Slicing a planar region

A particle is confined by hard walls to |x| < 1 and |y| < w/2, where w = 1/3 − x⁴/6. Enclose the lowest eigenvalue E₀ of −∇².

Bounds are rounded outwards (lower ones down, upper ones up), and the constants 5.78 and 49/5 are rounded down. Gaps and percentages come from the rounded numbers as printed.

As
  1/3 − w = x⁴/6 ≥ 0
the region fits in a rectangle, and E₀ ≥ π²(1/4 + 9) = 37π²/4 > 91.29. The region's area is 2/3 − 1/15 = 3/5, so by Faber–Krahn, with the unit disc's level above 5.78, E₀ ≥ 5.78π/(3/5) = 289π/30 > 30.26.

Each vertical slice costs at least π²/w², and π² > 49/5. So for any f(x) > 0, E₀ ≥ inf U with U = 49/(5w²) − f″/f.

f = (1 − x²)e^(−x²/4) has −f″/f = 5/2 − x²/4, and
  (2 − x⁴)²(U − 725/8) = 3/10 − x² + 705x⁴/2 + x⁶ − 705x⁸/8 − x¹⁰/4 = (5/6)(x² − 3/5)² + x⁴(1 − x²)(699/8 + 707x²/8 + x⁴/4) + 6343x⁴/24 ≥ 0
so E₀ ≥ 725/8 > 90.62.

f = e^(−2x²) has −f″/f = 4 − 16x², and
  (2 − x⁴)²(U − 274/3) = 52/15 − 64x² + 1048x⁴/3 + 64x⁶ − 262x⁸/3 − 16x¹⁰ = (3840/13)(x² − 13/120)² + x⁴(1 − x²)(118/3 + 310x²/3 + 16x⁴) + 190x⁴/13 ≥ 0
so E₀ ≥ 274/3 > 91.33.

The state g(x)√(2/w) cos(πy/w) has the energy ∫[g′² + π²g²/w² + (π²/12 + 1/4)g²w′²/w²] and the squared norm ∫g², if g(±1) = 0. For g = 3(1 − x²)²w = 1 − 2x² + x⁴/2 + x⁶ − x⁸/2,
  ∫g′² = 32/3 − 32/5 − 88/7 + 112/9 + 40/11 − 96/13 + 32/15 = 113728/45045
  ∫g²/w² = 18 − 24 + 108/5 − 72/7 + 2 = 256/35
  ∫g²w′²/w² = 8/7 − 32/9 + 48/11 − 32/13 + 8/15 = 1024/45045
  ∫g² = 2 − 8/3 + 2 − 19/18 + 6/11 + 1/13 − 2/15 + 1/34 = 87104/109395
so E₀ ≤ [113728/45045 + 256/45045 + π²(256/35 + 256/135135)]/(87104/109395) < 93.87.

So 91.33 ≤ E₀ ≤ 93.87, a gap of 2.7% of E₀ itself. Numerically (uncertified) E₀ ≈ 93.765. On the same scale the lower bounds 91.29, 30.26, 90.62 and 91.33 miss it by 2.6%, 68%, 3.4% and 2.6%, and the upper by 0.11%.